A trapped particle with a non-parabolic dispersion

(a) A particle on the line has the energy K + 9x², with ħ = 1 and K = 36p² + 36/(1 + p²) + 18/(1 + p²)², where p is its momentum. Enclose its lowest level, written 9E₀.
(b) Enclose its lowest level among odd states, written 9E₀. The rest is as in (a).

Bounds are rounded outwards (lower ones down, upper ones up). Gaps and percentages come from the rounded numbers as printed.

(a) In momentum space the trap acts as the kinetic energy and K as the potential. Renaming p as x and dividing by 9 gives H = −d²/dx² + V. Here V = 4x² + 4/(1 + x²) + 2/(1 + x²)². The ground state has no node, so work among even states. Put y = 1/(1 + x²) ∈ (0, 1], so that y′ = −2xy², x² = 1/y − 1 and V = 4/y − 4 + 4y + 2y².

For real W(x), integrating ‖ψ′ + Wψ‖² by parts gives H = A†A + U, with A = d/dx + W and U = V + W′ − W². As A†A ≥ 0, E₀ ≥ inf U, and a number lies under U if the difference can be written with no negative term.

With W = ax, U = (4 − a²)/y + a² + a − 4 + 4y + 2y², and inf U is largest near a = 1.01. For W = x,
  W′ = 1 and W² = 1/y − 1
  U = 3/y − 2 + 4y + 2y²
  y(U − 6) = 3 − 8y + 4y² + 2y³ = (y − 2/3)²(20/3 + 2y) + 1/27 ≥ 0
so E₀ ≥ 6.

With W = x(a + by), U = (4 − a²)/y + a² − 2ab + a − 4 + (2ab − b² − b + 4)y + (b² + 2b + 2)y², and inf U is largest near a = 2.00 and b = −1.32. For W = x(2 − 4y/3),
  W′ = 2 + 4y/3 − 8y²/3 and W² = 4/y − 28/3 + 64y/9 − 16y²/9
  U = 22/3 − 16y/9 + 10y²/9
  U − 298/45 = 32/45 − 16y/9 + 10y²/9 = (10/9)(y − 4/5)² ≥ 0
so E₀ ≥ 298/45 > 6.622.

Upper bound. The mean energy of any trial state is at least E₀. The state ψ = y^a has ⟨yⁿ⁺¹⟩/⟨yⁿ⟩ = (4a + 2n − 1)/(2(2a + n)), and kinetic energy a(4a − 1)/(2(2a + 1)). So ⟨H⟩ = a(4a − 1)/(2(2a + 1)) + 8(2a − 1)/(4a − 3) − 4 + (4a − 1)/a + (4a + 1)(4a − 1)/(4a(2a + 1)), which has a minimum near a = 1.54, and a = 3/2 gives E₀ ≤ 15/16 + 16/3 − 4 + 10/3 + 35/24 = 113/16 < 7.063.

A more flexible state does better. Take ψ = (1 − 2y/3)φ with φ = y², so that ψ′/φ = x(4y² − 4y). Averaging over the normalized φ², ⟨yⁿ⁺¹⟩/⟨yⁿ⟩ = (2n + 7)/(2(n + 4)), so ⟨1/y⟩ = 6/5, ⟨y⟩ = 7/8, ⟨y²⟩ = 63/80, ⟨y³⟩ = 231/320 and ⟨y⁴⟩ = 429/640. Then
  norm = ⟨1 − 4y/3 + 4y²/9⟩ = 1 − 7/6 + 7/20 = 11/60
  kinetic = ⟨16y − 48y² + 48y³ − 16y⁴⟩ = 14 − 189/5 + 693/20 − 429/40 = 1/8
  potential = ⟨4/y − 28/3 + 100y/9 − 46y²/9 − 8y³/9 + 8y⁴/9⟩ = 24/5 − 28/3 + 175/18 − 161/40 − 77/120 + 143/240 = 161/144
and E₀ ≤ (1/8 + 161/144)/(11/60) = 895/132 < 6.781.

So 6.622 ≤ E₀ ≤ 6.781, a gap of 13% of the zero-point energy (1.21). Numerically (uncertified) E₀ ≈ 6.6637. On the same scale the lower bounds 6.000 and 6.622 miss it by 55% and 3.4%, and the upper bounds 7.063 and 6.781 by 33% and 9.7%.

(b) Here V = 4x² + 4/(1 + x²) + 2/(1 + x²)². Writing ψ = xf(|x|) makes f a radial function in 3 dimensions, with ∇²f = f″ + 2f′/x and weight x². Below, x stands for |x|.

For real W(x), integrating ‖f′ + Wf‖² by parts gives H = A†A + U, with A = d/dx + W and U = V + div W − W², where div W = W′ + 2W/x.

With W = ax, U = (4 − a²)/y + a² + 3a − 4 + 4y + 2y², and inf U is largest near a = 1.56. For W = 3x/2,
  div W = 9/2 and W² = 9/(4y) − 9/4
  U = 7/(4y) + 11/4 + 4y + 2y²
  y(U − 87/10) = 7/4 − 119y/20 + 4y² + 2y³ = 2y(y − 1/2)² + 6(y − 43/80)² + 53/3200 ≥ 0
so E₀ ≥ 87/10 = 8.7.

With W = x(a + by), U = (4 − a²)/y + a² − 2ab + 3a − 4 + (2ab − b² + b + 4)y + (b² + 2b + 2)y², and inf U is largest near a = 2.00 and b = −0.880. For W = x(2 − 7y/8),
  div W = 6 − 7y/8 − 7y²/4 and W² = 4/y − 15/2 + 273y/64 − 49y²/64
  U = 19/2 − 73y/64 + 65y²/64
  U − 367/40 = 13/40 − 73y/64 + 65y²/64 = (65/64)(y − 73/130)² + 79/16640 ≥ 0
so E₀ ≥ 367/40 = 9.175.

With W = x(a + by + ky²), U = (4 − a²)/y + a² − 2ab + 3a − 4 + (2ab − 2ak − b² + b + 4)y + (2ak + b² − 2bk + 2b − k + 2)y² + (2bk − k² + 4k)y³ + k²y⁴, and inf U is largest near a = 2.00, b = −0.819 and k = −0.111. For W = x(2 − 41y/50 − 11y²/100),
  div W = 6 − 41y/50 − 153y²/100 − 11y³/25 and W² = 4/y − 182/25 + 8781y/2500 − 13y²/250 − 1683y³/10000 − 121y⁴/10000
  U = 232/25 − 831y/2500 + 261y²/500 − 2717y³/10000 + 121y⁴/10000
  U − 921/100 = (1 − y)[(26896/109375)(y − 175/328)² + y²(5991/437500 − 121y/10000)] ≥ 0
so E₀ ≥ 921/100 = 9.21.

Upper bound. The state f = y^a has ⟨yⁿ⁺¹⟩/⟨yⁿ⟩ = (4a + 2n − 3)/(2(2a + n)), and kinetic energy 3a(4a − 3)/(2(2a + 1)). So ⟨H⟩ = 3a(4a − 3)/(2(2a + 1)) + 8(2a − 1)/(4a − 5) − 4 + (4a − 3)/a + (4a − 1)(4a − 3)/(4a(2a + 1)), which has a minimum near a = 2.14, and a = 2 gives E₀ ≤ 3 + 8 − 4 + 5/2 + 7/8 = 83/8 = 10.375.

A more flexible state does better. Take f = (1 − 4y/5)φ with φ = y³, so that f′/φ = x(32y²/5 − 6y). Averaging over the normalized φ², ⟨yⁿ⁺¹⟩/⟨yⁿ⟩ = (2n + 9)/(2(n + 6)), so ⟨1/y⟩ = 10/7, ⟨y⟩ = 3/4, ⟨y²⟩ = 33/56, ⟨y³⟩ = 429/896 and ⟨y⁴⟩ = 715/1792. Then
  norm = ⟨1 − 8y/5 + 16y²/25⟩ = 1 − 6/5 + 66/175 = 31/175
  kinetic = ⟨36y − 564y²/5 + 2944y³/25 − 1024y⁴/25⟩ = 27 − 4653/70 + 9867/175 − 572/35 = 199/350
  potential = ⟨4/y − 52/5 + 324y/25 − 174y²/25 − 16y³/25 + 32y⁴/25⟩ = 40/7 − 52/5 + 243/25 − 2871/700 − 429/1400 + 143/280 = 199/175
and E₀ ≤ (199/350 + 199/175)/(31/175) = 597/62 < 9.630.

So 9.210 ≤ E₀ ≤ 9.630, a gap of 11% of the height above the bottom of the well (3.76). Numerically (uncertified) E₀ ≈ 9.2134. On the same scale the lower bounds 8.700, 9.175 and 9.210 miss it by 14%, 1.0% and 0.090%, and the upper bounds 10.375 and 9.630 by 31% and 11%.